Contact forces on a line: energy bounds for ABCD with masses 2 : 1 : 2 : 2

Particles on a continuous line, at zero total momentum, have H = Σpᵢ²/2mᵢ − Σgᵢⱼ δ(xᵢ − xⱼ), with ħ = 1, masses m_A = 2, m_B = 1, m_C = 2 and m_D = 2, and couplings g_AB = 4, g_AC = 2, g_AD = 4, g_BC = −1, g_BD = 2 and g_CD = 1. Bound the bottom E of the spectrum of ABCD, and test its stability.

Bounds given as decimals are rounded outwards (lower ones down, upper ones up), and decimal values of ε down. Percentages come from the printed numbers.

Pairs. If the kinetic energy is shared out as Σaᵢⱼpᵢⱼ², with pᵢⱼ conjugate to xᵢ − xⱼ, each attractive pair contributes at least −g²/4a. With μ the reduced mass, the naive a = 1/(6μ) drops the pairs' overall motion, and Hall and Post's a = (mᵢ + mⱼ)/(2μΣm) does not. Their optimized version also mixes spectators' momenta into each pᵢⱼ (particles are numbered alphabetically). Percentages are gaps to the best upper bound, relative to its size.
The attractive pairs AB, AC, AD, BD and CD get a = (1/4, 1/6, 1/6, 1/4, 1/6) and E ≥ −16 − 6 − 24 − 4 − 3/2 = −103/2 (144%), or a = (9/28, 2/7, 2/7, 9/28, 2/7) and E ≥ −112/9 − 7/2 − 14 − 28/9 − 7/8 = −2443/72 (61%). With p₁₂ = (p₁ − p₂)/2 + (33/124)p₃ + (8/31)p₄, p₁₃ = (p₁ − p₃)/2 + (49/156)p₂ + (15/52)p₄, p₁₄ = (p₁ − p₄)/2 + (7/74)p₂ + (2/37)p₃, p₂₄ = (p₂ − p₄)/2 − (25/138)p₁ − (29/138)p₃ and p₃₄ = (p₃ − p₄)/2 − (1/4)p₁ − (21/82)p₂, the shares can be a = (0.5404, 0.2943, 0.4161, 0.2822, 0.1655), rounded down, and E ≥ −25.47 (20%).

Orderings. Cut space into the orderings of the particles, and split each contact's g into shares y and y′ for the two orderings that meet there. In one ordering, give the particles numbers u that step up by y from left to right. Completing the squares |∂ᵢΨ + 2mᵢuᵢΨ|², with Σmu shifted to 0, absorbs those shares and leaves the energy ε = −2[Σmu² − (Σmu)²/Σm], so E ≥ min ε. One choice is y = g/2. Another is Barta's, 2mᵢuᵢ = −∂ᵢ ln ψ for ψ = exp(−Σκᵢⱼ|xᵢ − xⱼ|) with κ = μg, and then ε is ψ's local energy. Mirror images are counted together.
Here κ = 8/3 (AB), 2 (AC), 4 (AD), −2/3 (BC), 4/3 (BD) and 1 (CD).
ordering | ε for y = g/2 | 2mu from ψ | its ε
ABCD | −69/7 | −26/3, 2, 1/3, 19/3 | −185/6
ABDC | −201/7 | −26/3, 2, 13/3, 7/3 | −161/6
ACBD | −34/7 | −26/3, 5/3, 2/3, 19/3 | −535/18
ACDB | −66/7 | −26/3, 5/3, 11/3, 10/3 | −511/18
ADBC | −125/7 | −26/3, 5/3, 14/3, 7/3 | −571/18
ADCB | −101/7 | −26/3, 5/3, 11/3, 10/3 | −511/18
BACD | −129/7 | −10/3, −10/3, 1/3, 19/3 | −331/18
BADC | −35 | −10/3, −10/3, 13/3, 7/3 | −259/18
BCAD | −139/7 | −10/3, −11/3, 2/3, 19/3 | −343/18
BDAC | −216/7 | −10/3, −11/3, 14/3, 7/3 | −283/18
CABD | −264/7 | −7/3, −14/3, 2/3, 19/3 | −307/18
CBAD | −229/7 | −7/3, −14/3, 2/3, 19/3 | −403/18
Halving is limited by CABD, where u = (0, 1, 3, 4) and E ≥ −2[43 − 13²/7] = −264/7 (78%). Barta's choice is limited by ADBC, and gives E ≥ −571/18 (50%).

Best shares. Maximizing min ε, with y + y′ ≥ g at each contact, is a convex problem, whose solution is rounded here. The last column compares its multipliers with the orderings' probabilities in the best one-term trial state, each rounded so that they add up to 1.
ordering | y | ε | probability
ABCD | 2.61, −0.79, 1.32 | −21.46 | 0.042 / 0.035
ABDC | 2.42, 0.53, −0.32 | −21.50 | 0.083 / 0.079
ACBD | 2.26, −0.21, 1.13 | −21.52 | 0.041 / 0.033
ACDB | 2.14, 0.46, 0.87 | −21.53 | 0.067 / 0.055
ADBC | 2.21, 1.47, −1.44 | −21.48 | 0.102 / 0.082
ADCB | 2.24, 0.54, 0.44 | −21.49 | 0.068 / 0.061
BACD | 1.39, 1, 1.32 | −21.52 | 0.071 / 0.073
BADC | 1.58, 1.92, −0.32 | −21.47 | 0.135 / 0.163
BCAD | 0.58, 1, 1.76 | −21.39 | 0.072 / 0.075
BDAC | 1.14, 2.08, −0.14 | −21.36 | 0.129 / 0.152
CABD | −0.26, 1.99, 0.86 | −21.43 | 0.082 / 0.091
CBAD | −1.58, 2.01, 1.79 | −21.50 | 0.108 / 0.101
So E ≥ −21.53, and with six decimals in y, E ≥ −21.46 (1.5%, 0.09 s).

Upper bounds. The state exp(−Σ c × gap between neighbours) is continuous if each rate c depends only on the two groups that the gap separates, and an ordering then has weight Π1/c, as does its mirror image.
Barta's ψ has c = 26/3 (A|BCD), 10/3 (B|ACD), 7/3 (C|ABD), 19/3 (D|ABC), 20/3 (AB|CD), 7 (AC|BD) and 7 (AD|BC), and the weighted mean of its ε gives E ≤ −20.61. Rates (8, 3.9, 2.9, 6.5, 7, 7.5, 6.8) give −21.02, and a sum of six such terms gives −21.14 (3.8 s).

Result. The same method bounds the fragments, whose energies are the break-up thresholds. For the whole cluster, −21.46 ≤ E ≤ −21.14. The thresholds obey E(ABD) ≥ −18.31, E(ACD) ≥ −12.37, E(BC) + E(AD) ≥ −8.00 and E(ABC) ≥ −6.67, and the rest are no lower than the last, so ABCD is stable by at least 2.8.